Two-dimensional Be³⁺ in a harmonic wire, odd in x: a lower bound from the local energy, built term by term

An electron moves in the xz plane at distance r from a charge 4 fixed at the origin, and at distance ρ from the z axis. A harmonic trap centred on the origin has frequency 0 along z and 15 across. E is the lowest level that is odd in x. In atomic units
  H = −∇²/2 + V, with V = 225ρ²/2 − 4/r.
A large variational calculation gives E ≈ 11.1033 (computed), and the continuum for this symmetry starts at 22.5. The task is to prove a lower bound without a basis set.

The configurations are 0 ≤ ρ ≤ r. The lowest state is unique and has no nodes beyond those that its symmetry forces, so it is χ times a function of r and ρ², where χ = x. As ∇²χ = 0, ∇²(χf) = χΔf, where Δf = ∇²f + 2∇χ·∇f/χ. Then, off the axis,
  |∇r|² = 1, |∇ρ|² = 1, ∇r·∇ρ = ρ/r, Δr = 3/r, Δρ = 2/ρ.

The local energy of φ = χ exp(−S) is
  W = Hφ/φ = V + ΔS/2 − |∇S|²/2.
For any state ψ of this form, integration by parts gives ⟨ψ|H − W|ψ⟩ = ∫|∇ψ − ψ∇φ/φ|²/2 ≥ 0, so E ≥ inf W (Barta's inequality). Here S must be finite inside the region. It may have cusps, but no kink across a line, which would add a delta function to W. W is concave in the coefficients of S, so optimizing them is a convex problem with one constraint for each configuration, and only a few constraints are active. Adding a multiple of f to S changes W at the rate Δf/2 − ∇S·∇f. It can raise the best bound by at most its coefficient times the sum of these rates, weighted by the active constraints' Lagrange multipliers. Limits are for ε → 0⁺. Where W diverges, the constraint is that its leading coefficient is not negative, and the rates are those of that coefficient. The rates use the printed coefficients. Multipliers and optimized values are only computed. The multipliers add up to 1, apart from those where W diverges, and negligible ones are left out. “Proved” means that W ≥ the bound, with its denominators cleared, was verified rigorously for all configurations by Bernstein subdivision. Proved bounds are rounded down, and the gaps and their percentages come from the bounds and E as printed.

Start with S = αr, for which
  W = (3α − 8)/(2r) − α²/2 + 225ρ²/2.
With α = 2.7, E ≥ −3.7 is proved, which leaves a gap of 15 to the computed E.
At the optimum, the active constraints are:
  (1) r = 1/ε, ρ = 0 (far away, along the axis): W → −α²/2, multiplier 0.64
  (2) r = 0.2, ρ = 0 (along the axis): W = −α²/2 + 15α/2 − 20, multiplier 0.36
Constraint (2) lies on ρ = 0, where
  W = (3α − 8)/(2r) − α²/2.

Each new term comes from a scan of simple ones, with constants sized from the variational wave function. Every candidate in turn is added, with all the coefficients roughly optimized, and one is picked by how much of the gap it closes, with a penalty for a long Δf. The other candidates shown are sampled afterwards, favouring those that gain, but leaving out any that beat it or nearly tie. Pairs of the candidates shown are tried too, though some may be skipped. A pair is kept only if it looks clearly better than those tried that include the term picked and have no tiny coefficient. The search also tries dropping a term that it added earlier, or changing any constant in it. These tries are reported only when they are adopted.

Round 1. About 45 candidates are tried for a term βf, including these:
  f = ln(1 + r), Δf = 3/(r(1 + r)) − 1/(1 + r)².
  f = rρ²/(0.1 + r), Δf = 6r/(0.1 + r) + 7ρ²/(r(0.1 + r)) − 9ρ²/(0.1 + r)² + 2rρ²/(0.1 + r)³.
  f = ρ²/(0.2 + ρ²), Δf = −10(5ρ² − 3)/(1 + 5ρ²)³.
  f = ρ⁴/(1 + r)⁴, Δf = 20ρ²/(1 + r)⁴ − 44ρ⁴/(r(1 + r)⁵) + 20ρ⁴/(1 + r)⁶.
  f = ln(0.2 + ρ²), Δf = 6/(0.2 + ρ²) − 4ρ²/(0.2 + ρ²)².
  f = r/(0.03 + ρ²), Δf = 3/(r(0.03 + ρ²)) − 6r/(0.03 + ρ²)² − 4ρ²/(r(0.03 + ρ²)²) + 8rρ²/(0.03 + ρ²)³. It makes ε²W → −8000000β²/2401 at r = 1/ε + 0.2, ρ = 0.2, so β = 0.
With all the coefficients optimized again:
  f | rates at (1), (2) | weighted sum | best β | bound
  ln(1 + r) | 0, 3.7 | 1.3 | no gain (meaning under about 1% of what is left to gain)
  rρ²/(0.1 + r) | 3, 2 | 2.6 | 5.7 | 10.1
  ρ²/(0.2 + ρ²) | 15, 15 | 15 | 1.0 | 5.7
  ρ⁴/(1 + r)⁴ | 0, 0 | 0 | no gain
  ln(0.2 + ρ²) | 15, 15 | 15 | 0.90 | 7.0
Keep rρ²/(0.1 + r), so that S = αr + βrρ²/(0.1 + r).
With β = 5.7 and α = 3.15, E ≥ 10.04 is proved, which leaves a gap of 1.1.
At the optimum, the active constraints are:
  (1) r = 0.327, ρ = 0.327 (perpendicular to the axis): multiplier 0.73
  (2) r = 0.193, ρ = 0 (along the axis): W = −α²/2 + 1500α/193 + 579β/293 − 4000/193, multiplier 0.27
Constraint (1) lies on r = ρ, where
  W = (3α − 8)/(2ρ) + 225ρ²/2 + 13βρ/(2(0.1 + ρ)) − 9βρ²/(2(0.1 + ρ)²) + βρ³/(0.1 + ρ)³ − (α + 3βρ²/(0.1 + ρ) − βρ³/(0.1 + ρ)²)²/2.

Round 2. About 45 candidates are tried for a term γf, including these:
  f = ρ²/(1 + r), Δf = 6/(1 + r) − 7ρ²/(r(1 + r)²) + 2ρ²/(1 + r)³.
  f = ρ⁴/(r³(1 + r)), Δf = 20ρ²/(r³(1 + r)) − 21ρ⁴/(r⁵(1 + r)) − 5ρ⁴/(r⁴(1 + r)²) + 2ρ⁴/(r³(1 + r)³).
  f = ρ⁶/r⁵, Δf = 42ρ⁴/r⁵ − 45ρ⁶/r⁷.
  f = ln(0.3 + r), Δf = 3/(r(0.3 + r)) − 1/(0.3 + r)².
  f = ρ⁴/(0.3 + r)⁴, Δf = 20ρ²/(0.3 + r)⁴ − 44ρ⁴/(r(0.3 + r)⁵) + 20ρ⁴/(0.3 + r)⁶.
  f = ρ²/(0.1 + r)², Δf = 6/(0.1 + r)² − 14ρ²/(r(0.1 + r)³) + 6ρ²/(0.1 + r)⁴.
  f = r²/(0.3 + r), Δf = 8/(0.3 + r) − 7r/(0.3 + r)² + 2r²/(0.3 + r)³.
With all the coefficients optimized again:
  f | rates at (1), (2) | weighted sum | best γ | bound
  ρ²/(1 + r) | −1.08, 2.51 | −0.11 | no gain
  ρ⁴/(r³(1 + r)) | −6.0, 0 | −4.4 | −0.067 | 10.23
  ρ⁶/r⁵ | −11, 0 | −8.0 | −0.047 | 10.25
  ln(0.3 + r) | −4.1, 7.3 | −1.0 | −0.19 | 10.22
  ρ⁴/(0.3 + r)⁴ | −1.9, 0 | −1.4 | −0.55 | 10.45
  ρ²/(0.1 + r)² | −8.6, 35 | 3.2 | 0.0097 | 10.07
  r²/(0.3 + r) | −0.99, 3.7 | 0.28 | 0.68 | 10.24
Keep ρ⁴/(0.3 + r)⁴, so that S = αr + βrρ²/(0.1 + r) + γρ⁴/(0.3 + r)⁴.
With γ = −0.6, β = 6.56 and α = 3.01, E ≥ 10.44 is proved, which leaves a gap of 0.66.
At the optimum, the active constraints are:
  (1) r = 0.323, ρ = 0.267 (at 56° to the axis): multiplier 0.8
  (2) r = 0.46, ρ = 0.46 (perpendicular to the axis): multiplier 0.1
  (3) r = 0.11, ρ = 0 (along the axis): W = −α²/2 + 150α/11 + 11β/7 − 400/11, multiplier 0.1

Round 3. About 45 candidates are tried for a term δf, including these:
  f = ρ⁶/r⁵.
  f = r²ρ²/(0.5 + r²), Δf = 6r²/(0.5 + r²) + 16ρ²/(0.5 + r²) − 24r²ρ²/(0.5 + r²)² + 8r⁴ρ²/(0.5 + r²)³.
  f = ρ²/(0.1 + ρ²), Δf = 6/(0.1 + ρ²) − 14ρ²/(0.1 + ρ²)² + 8ρ⁴/(0.1 + ρ²)³.
  f = ln(1 + r).
With all the coefficients optimized again:
  f | rates at (1), (2), (3) | weighted sum | best δ | bound
  ρ⁶/r⁵ | 4.7, −11, 0 | 2.7 | 0.065 | 10.59
  r²ρ²/(0.5 + r²) | 0.42, −1.5, 0.071 | 0.19 | 0.39 | 10.48
  ρ²/(0.1 + ρ²) | −4.9, −7.4, 30 | −1.7 | −0.015 | 10.46
  ln(1 + r) | −0.83, −3.6, 9.2 | −0.10 | −1.0 | 10.52
Keep ρ⁶/r⁵, so that S = αr + βrρ²/(0.1 + r) + γρ⁴/(0.3 + r)⁴ + δρ⁶/r⁵.
With δ = 0.065, γ = −0.93, β = 6.63 and α = 3.014, E ≥ 10.59 is proved, which leaves a gap of 0.51.
At the optimum, the active constraints are:
  (1) r = 0.3, ρ = 0.22 (at 47° to the axis): multiplier 0.61
  (2) r = 0.46, ρ = 0.46 (perpendicular to the axis): multiplier 0.2
  (3) r = 0.21, ρ = 0.21 (perpendicular to the axis): multiplier 0.14
  (4) r = 0.11, ρ = 0.02 (at 10° to the axis): multiplier 0.05

Round 4. About 40 candidates are tried for a term ηf, including these:
  f = ln(1 + r).
  f = r²ρ²/(0.5 + r²).
  f = ln(0.5 + r²), Δf = 8/(0.5 + r²) − 4r²/(0.5 + r²)².
  f = r/(0.2 + ρ²), Δf = 3/(r(0.2 + ρ²)) − 6r/(0.2 + ρ²)² − 4ρ²/(r(0.2 + ρ²)²) + 8rρ²/(0.2 + ρ²)³. It makes ε²W → −15625η²/648 at r = 1/ε + 0.2, ρ = 0.2, so η = 0.
  f = ρ⁴/(1 + r)⁴.
  f = ρ²/(0.1 + r)².
  f = r²/(1 + r), Δf = 8/(1 + r) − 7r/(1 + r)² + 2r²/(1 + r)³.
With all the coefficients optimized again:
  f | rates at (1), (2), (3), (4) | weighted sum | best η | bound
  ln(1 + r) | −0.078, −3.6, 1.5, 9.1 | −0.10 | −1.1 | 10.68
  r²ρ²/(0.5 + r²) | 0.481, −1.46, 0.490, 0.0758 | 0.074 | no gain
  ln(0.5 + r²) | 1.5, −5.7, 3.2, 6.4 | 0.54 | 0.19 | 10.63
  ρ⁴/(1 + r)⁴ | 0.0748, −0.287, 0.0624, 0.00260 | −0.0029 | no gain
  ρ²/(0.1 + r)² | 1.9, −6.6, −11, 66 | 1.6 | 0.0065 | 10.60
  r²/(1 + r) | 0.57, −2.3, 1.3, 2.7 | 0.20 | 0.69 | 10.66
Keep ln(1 + r), so that S = αr + βrρ²/(0.1 + r) + γρ⁴/(0.3 + r)⁴ + δρ⁶/r⁵ + η ln(1 + r).
With η = −1.1, δ = 0.08, γ = −0.94, β = 6.3 and α = 4.03, E ≥ 10.66 is proved, which leaves a gap of 0.44.
At the optimum, the active constraints are:
  (1) r = 0.366, ρ = 0.264 (at 46° to the axis): multiplier 0.645
  (2) r = 0.42, ρ = 0.42 (perpendicular to the axis): multiplier 0.18
  (3) r = 0.09, ρ = 0 (along the axis): multiplier 0.09
  (4) r = 0.19, ρ = 0.19 (perpendicular to the axis): multiplier 0.08
  (5) r = 1/ε, ρ = 0 (far away, along the axis): W → 3β − α²/2, multiplier 0.005

Round 5. About 35 candidates are tried for a term ζf, including these:
  f = ρ²/(0.03 + ρ²), Δf = 6/(0.03 + ρ²) − 14ρ²/(0.03 + ρ²)² + 8ρ⁴/(0.03 + ρ²)³.
  f = r²ρ²/(0.5 + r²).
  f = ln(0.05 + r²), Δf = 8/(0.05 + r²) − 4r²/(0.05 + r²)².
  f = ln(0.1 + ρ²), Δf = 6/(0.1 + ρ²) − 4ρ²/(0.1 + ρ²)².
  f = rρ²/(0.2 + r²), Δf = 6r/(0.2 + r²) + 7ρ²/(r(0.2 + r²)) − 20rρ²/(0.2 + r²)² + 8r³ρ²/(0.2 + r²)³.
  f = ρ⁴/(1 + r)⁴.
With all the coefficients optimized again:
  f | rates at (1), (2), (3), (4), (5) | weighted sum | best ζ | bound
  ρ²/(0.03 + ρ²) | −7.2, −4.8, 100, −6.8, 100 | 3.4 | 0.0080 | 10.69
  r²ρ²/(0.5 + r²) | 0.38, −0.77, 0.048, 0.45, 3 | 0.16 | 0.27 | 10.70
  ln(0.05 + r²) | −6.9, −17, 55, 16, 0 | −1.3 | −0.040 | 10.70
  ln(0.1 + ρ²) | −2.4, −17, 30, 4.9, 30 | −1.4 | −0.0070 | 10.68
  rρ²/(0.2 + r²) | 0.32, −4.3, 1.3, 2.1, 0 | −0.28 | −0.49 | 10.75
  ρ⁴/(1 + r)⁴ | 0.064, −0.20, 0, 0.067, 0 | 0.011 | no gain
Some of their pairs, including the one that looked best, as ζf + κg:
  f | g | best ζ, κ | bound
  ρ²/(0.03 + ρ²) | rρ²/(0.2 + r²) | 0.0044, −0.48 | 10.76
  r²ρ²/(0.5 + r²) | ln(0.1 + ρ²) | 2.3, 0.11 | 10.82
  ρ²/(0.03 + ρ²) | ln(0.1 + ρ²) | 0.0097, −0.011 | 10.70
  ρ²/(0.03 + ρ²) | r²ρ²/(0.5 + r²) | 0.012, 0.39 | 10.73
Keep r²ρ²/(0.5 + r²) and ln(0.1 + ρ²), so that S = αr + βrρ²/(0.1 + r) + γρ⁴/(0.3 + r)⁴ + δρ⁶/r⁵ + η ln(1 + r) + ζr²ρ²/(0.5 + r²) + κ ln(0.1 + ρ²).
With κ = 0.11, ζ = 2.2, η = −1.7, δ = 0, γ = 0.07, β = 4.05 and α = 4.556, E ≥ 10.81 is proved, which leaves a gap of 0.29.

In all, S = 4.556r + 4.05rρ²/(0.1 + r) + 0.07ρ⁴/(0.3 + r)⁴ − 1.7 ln(1 + r) + 2.2r²ρ²/(0.5 + r²) + 0.11 ln(0.1 + ρ²)
gives E ≥ 10.81. The gap is 2.0% of the first one, and 2.6% of the binding energy. Optimized, all the terms give 10.82, and leaving out one that was added earlier would give:
  without rρ²/(0.1 + r): 10.31
  without ρ⁴/(0.3 + r)⁴: 10.82
  without ρ⁶/r⁵: 10.82
  without ln(1 + r): 10.60
  without r²ρ²/(0.5 + r²): 10.68